Proving the ground-state spin of two tetrahedra that share a corner as a hopping varies

The seven sites have one orbital each, and the 12 bonds are 1–2–3–4, 5–6–7, 1–3, 1–4, 1–5, 1–6, 1–7, 2–4 and 5–7. The Hamiltonian is H = −t Σ hᵢⱼ + Σ εᵢnᵢ + U Σ nᵢ↑nᵢ↓, where hᵢⱼ = Σσ (c†ᵢσ cⱼσ + h.c.) hops along a bond. Here t = 1 and U = 12, so energies are in units of t. The site energy εᵢ is 2 on site 1, and 0 elsewhere.

Let H(λ) be this Hamiltonian with the hopping on 2–3 multiplied by λ. E(S) is the finite model's lowest energy with eight electrons and total spin S. Which spin is lowest at each point of 1.2 ≤ λ ≤ 2.4?

Lower bounds are rounded down, intervals where the spin is proved are rounded inwards, and those that contain a crossing outwards. Percentages come from the printed intervals.

Values on a grid prove nothing in between, but each E is a minimum of functions linear in λ, and so is concave. It therefore lies above the chord through any two lower bounds, between their points, and below the straight line ⟨H(λ)⟩ of any one trial state, whose slope is that state's hopping energy on the scaled bonds per unit λ. The lower bounds below come from verified Cholesky factorizations (the numbers of multiplets are 490 for S = 0 and 588 for S = 1; 0.6 s in all), and the lines from the lowest state at each point, rounded upwards.

λ | E(0) ≥ | line above E(0) | E(1) ≥ | line above E(1) | other spins ≥
1.2 | 9.8864 | 10.2962 − 0.3413λ | 9.9483 | 10.361 − 0.3437λ | 10.0982
1.6 | 9.7361 | 10.394 − 0.4111λ | 9.7964 | 10.4632 − 0.4167λ | 9.9420
1.8 | 9.6502 | 10.456 − 0.4476λ | 9.7093 | 10.528 − 0.4548λ | 9.8514
1.921 | 9.5947 | 10.4974 − 0.4698λ | 9.5953 | 11.493 − 0.9878λ | 9.7925
1.95 | 9.5810 | 10.5077 − 0.4751λ | 9.5665 | 11.5198 − 1.0016λ | 9.7779
2.4 | 9.3488 | 10.6836 − 0.5561λ | 9.0716 | 11.9271 − 1.1897λ | 9.3115

The lines above E(1) from λ = 1.95 and 2.4 meet at λ ≈ 2.1653, at a height of 9.3510. The nearest rival chord, under E(0), is at 9.4699 there and clears both ends too, so S = 1 on that whole interval. Between λ = 1.95 and 1.921, the chord under E(0) minus the line 11.5198 − 1.0016λ above E(1) goes from 0.01432 to −0.0010264, which gives S = 1 from 1.95 down to 1.923. The points were chosen one at a time, each near the middle of a long stretch that was still open. Using every interval's chords and the lines from its two ends, they decide this much:

point added | proved | share of the range left open
1.2 and 2.4 | S = 0 on (1.2, 1.35); S = 1 on (2.03, 2.4) | 57%
1.6 | S = 0 on (1.2, 1.72); S = 1 on (2.01, 2.4) | 24%
1.8 | S = 0 on (1.2, 1.89); S = 1 on (2, 2.4) | 9.2%
1.95 | S = 0 on (1.2, 1.919); S = 1 on (1.924, 2.4) | 0.42%
1.921 | S = 0 on (1.2, 1.9217); S = 1 on (1.9225, 2.4) | 0.067%

The singlet and the triplet cross somewhere in 1.9217 ≤ λ ≤ 1.9225. At λ = 1.921 their lines' slopes are −0.4698 and −0.9878, so raising λ favours the triplet.